The minimal polynomial of seven Pauli strings on three qubits

Each site has a spin ½ with Pauli matrices X, Y, Z, and a string is a product of these. Without writing a matrix, find the lowest eigenvalue E₀ of
  (a) H = −X₁ + 2Y₁ − 2Z₁X₃ − 2X₁Z₃ − 2X₁Y₃ + 2Z₂X₃ + X₁Z₂X₃
  (b) H = X₁ + Y₁ + Z₁X₃ + X₁Z₃ + X₁Y₃ − Z₂X₃ − X₁Z₂X₃
  (c) H = X₁ − 2Y₁ + 2Z₁X₃ − X₁Z₃ + 2X₁Y₃ − Z₂X₃ + X₁Z₂X₃

Bounds are rounded outwards (lower ones down, upper ones up). Percentages come from the rounded numbers as printed, and are rounded up.

(a) In H², only commuting pairs leave cross terms:
  2(−X₁)(−2X₁Z₃) = 4Z₃
  2(−X₁)(−2X₁Y₃) = 4Y₃
  2(−X₁)(2Z₂X₃) = −4X₁Z₂X₃
  2(−X₁)(X₁Z₂X₃) = −2Z₂X₃
  2(2Y₁)(2Z₂X₃) = 8Y₁Z₂X₃
  2(−2Z₁X₃)(−2X₁Z₃) = 8Y₁Y₃
  2(−2Z₁X₃)(−2X₁Y₃) = −8Y₁Z₃
  2(−2Z₁X₃)(2Z₂X₃) = −8Z₁Z₂
  2(2Z₂X₃)(X₁Z₂X₃) = 4X₁
Multiplying on,
  H² = 22 + 4Z₃ + 4Y₃ − 4X₁Z₂X₃ − 2Z₂X₃ + 8Y₁Z₂X₃ + 8Y₁Y₃ − 8Y₁Z₃ − 8Z₁Z₂ + 4X₁
  H³ = −12 − 48X₁ + 60Y₁ − 92Z₁X₃ − 64X₁Z₃ − 64X₁Y₃ + 84Z₂X₃ + 32X₁Z₂X₃ + 8Y₁Z₃ + 8Y₁Y₃ − 4Y₁Z₂X₃ + 4Z₁Z₂ + 8Z₁Z₂Y₃ − 24Z₁Z₂Z₃ + 8Y₃ − 24Z₃
  H⁴ = 808 + 176Z₃ + 176Y₃ − 192X₁Z₂X₃ − 120Z₂X₃ + 352Y₁Z₂X₃ + 352Y₁Y₃ − 352Y₁Z₃ − 352Z₁Z₂ + 192X₁ + 32X₁Y₃ + 32Z₁X₃ + 32X₁Z₃ − 32Y₁

Try H⁴ = a + bH + cH² + dH³. Four of the coefficients require
  Z₁Z₂Y₃: 8d = 0
  Y₁: 2b + 60d = −32
  Z₃: 4c − 24d = 176
  constant: a + 22c − 12d = 808
The only solution is a = −160, b = −16, c = 44, d = 0, and it fits every string. No lower degree works, so the eigenvalues are exactly the roots of x⁴ − 44x² + 16x + 160. At x = −6.54 − u, it is u⁴ + 26.16u³ + 212.6296u² + 527.38…u + 2.81…, which has no zero for u ≥ 0, and at x = −6.53 it has the other sign, about −2.43. So the lowest root lies between −6.54 and −6.53.

For comparison, take these blocks side by side (unnormalized, with Z = 1 on ↑):
  6|↑↑⟩ + (5 + i)|↑↓⟩ + (4 − 3i)|↓↑⟩ on sites 1 and 3, with ⟨X₁⟩ = ⟨X₁Z₃⟩ = 16/29, ⟨Y₁⟩ = −12/29, ⟨X₃⟩ = ⟨Z₁X₃⟩ = 20/29, ⟨X₁X₃⟩ = 34/87, ⟨X₁Y₃⟩ = 38/87
  |↓⟩ on site 2, with ⟨Z₂⟩ = −1
A term's mean is the product of its parts' means in the blocks. This gives ⟨H⟩ = −16/29 + 2·(−12/29) − 2·(20/29) − 2·(16/29) − 2·(38/87) + 2·(−1)·(20/29) + (34/87)·(−1) = −566/87 ≤ −6.5057. So −6.54 ≤ E₀ ≤ −6.53, and that state misses at most 0.53% of E₀.

(b) The cross terms are
  2(X₁)(X₁Z₃) = 2Z₃
  2(X₁)(X₁Y₃) = 2Y₃
  2(X₁)(−Z₂X₃) = −2X₁Z₂X₃
  2(X₁)(−X₁Z₂X₃) = −2Z₂X₃
  2(Y₁)(−Z₂X₃) = −2Y₁Z₂X₃
  2(Z₁X₃)(X₁Z₃) = 2Y₁Y₃
  2(Z₁X₃)(X₁Y₃) = −2Y₁Z₃
  2(Z₁X₃)(−Z₂X₃) = −2Z₁Z₂
  2(−Z₂X₃)(−X₁Z₂X₃) = 2X₁
Multiplying on,
  H² = 7 + 2Z₃ + 2Y₃ − 2X₁Z₂X₃ − 2Z₂X₃ − 2Y₁Z₂X₃ + 2Y₁Y₃ − 2Y₁Z₃ − 2Z₁Z₂ + 2X₁
  H³ = 6 + 15X₁ + 9Y₁ + 13Z₁X₃ + 11X₁Z₃ + 11X₁Y₃ − 15Z₂X₃ − 11X₁Z₂X₃ + 2Y₁Z₃ + 2Y₁Y₃ − 2Y₁Z₂X₃ − 2Z₁Z₂ + 4Z₁Z₂Y₃ + 4Y₃
  H⁴ = 85 + 28Z₃ + 28Y₃ − 36X₁Z₂X₃ − 36Z₂X₃ − 28Y₁Z₂X₃ + 28Y₁Y₃ − 28Y₁Z₃ − 28Z₁Z₂ + 36X₁ + 8X₁Y₃ + 8Z₁X₃ + 8X₁Z₃ + 8Y₁

Try H⁴ = a + bH + cH² + dH³. Four of the coefficients require
  Z₃: 2c = 28
  Z₁Z₂Y₃: 4d = 0
  Y₁: b + 9d = 8
  constant: a + 7c + 6d = 85
The only solution is a = −13, b = 8, c = 14, d = 0, which fits every string and gives x⁴ − 14x² − 8x + 13. At x = −3.2 − u, it is u⁴ + 12.8u³ + 47.44u² + 49.472u + 0.0976, and at x = −3.19 it is about −0.39. So the lowest root lies between −3.2 and −3.19.

For comparison, take these blocks side by side:
  7|↑↑⟩ + (−4 + 2i)|↑↓⟩ + (−4 − 4i)|↓↑⟩ + (−2 − i)|↓↓⟩ on sites 1 and 3, with ⟨X₁⟩ = −22/53, ⟨Y₁⟩ = −20/53, ⟨X₃⟩ = −16/53, ⟨X₁X₃⟩ = −6/53, ⟨X₁Y₃⟩ = −31/53, ⟨X₁Z₃⟩ = −34/53, ⟨Z₁X₃⟩ = −40/53
  |↓⟩ on site 2, with ⟨Z₂⟩ = −1
This gives ⟨H⟩ = −22/53 − 20/53 − 40/53 − 34/53 − 31/53 − (−1)·(−16/53) − (−6/53)·(−1) = −169/53 ≤ −3.1886. So −3.2 ≤ E₀ ≤ −3.19, and that state misses at most 0.36% of E₀.

(c) The cross terms are
  2(X₁)(−X₁Z₃) = −2Z₃
  2(X₁)(2X₁Y₃) = 4Y₃
  2(X₁)(−Z₂X₃) = −2X₁Z₂X₃
  2(X₁)(X₁Z₂X₃) = 2Z₂X₃
  2(−2Y₁)(−Z₂X₃) = 4Y₁Z₂X₃
  2(2Z₁X₃)(−X₁Z₃) = −4Y₁Y₃
  2(2Z₁X₃)(2X₁Y₃) = −8Y₁Z₃
  2(2Z₁X₃)(−Z₂X₃) = −4Z₁Z₂
  2(−Z₂X₃)(X₁Z₂X₃) = −2X₁
Multiplying on,
  H² = 16 − 2Z₃ + 4Y₃ − 2X₁Z₂X₃ + 2Z₂X₃ + 4Y₁Z₂X₃ − 4Y₁Y₃ − 8Y₁Z₃ − 4Z₁Z₂ − 2X₁
  H³ = −6 + 30X₁ − 36Y₁ + 56Z₁X₃ − 26X₁Z₃ + 52X₁Y₃ − 36Z₂X₃ + 20X₁Z₂X₃ + 4Y₁Z₃ − 8Y₁Y₃ − 4Y₁Z₂X₃ + 4Z₁Z₂ − 4Z₁Z₂Y₃ + 12Z₁Z₂Z₃ + 4Y₃ + 18Z₃
  H⁴ = 400 − 64Z₃ + 128Y₃ − 72X₁Z₂X₃ + 72Z₂X₃ + 128Y₁Z₂X₃ − 128Y₁Y₃ − 256Y₁Z₃ − 128Z₁Z₂ − 72X₁ − 16X₁Y₃ − 16Z₁X₃ + 8X₁Z₃ + 16Y₁

Try H⁴ = a + bH + cH² + dH³. Four of the coefficients require
  Z₁Z₂Y₃: −4d = 0
  Y₁: −2b − 36d = 16
  Z₃: −2c + 18d = −64
  constant: a + 16c − 6d = 400
The only solution is a = −112, b = −8, c = 32, d = 0, which fits every string and gives x⁴ − 32x² + 8x + 112. At x = −5.45 − u, it is u⁴ + 21.8u³ + 146.215u² + 290.7145u + 0.158…, and at x = −5.44 it is about −2.73. So the lowest root lies between −5.45 and −5.44.

For comparison, take these blocks side by side:
  (5 + i)|↑↑⟩ − 6|↑↓⟩ + (−1 − i)|↓↑⟩ + (3 − 4i)|↓↓⟩ on sites 1 and 3, with ⟨X₁⟩ = −48/89, ⟨Y₁⟩ = 40/89, ⟨X₃⟩ = ⟨X₁Y₃⟩ = −58/89, ⟨X₁X₃⟩ = 34/89, ⟨X₁Z₃⟩ = 24/89, ⟨Z₁X₃⟩ = −62/89
  |↓⟩ on site 2, with ⟨Z₂⟩ = −1
This gives ⟨H⟩ = −48/89 − 2·(40/89) + 2·(−62/89) − 24/89 + 2·(−58/89) − (−1)·(−58/89) + (34/89)·(−1) = −484/89 ≤ −5.4382. So −5.45 ≤ E₀ ≤ −5.44, and that state misses at most 0.22% of E₀.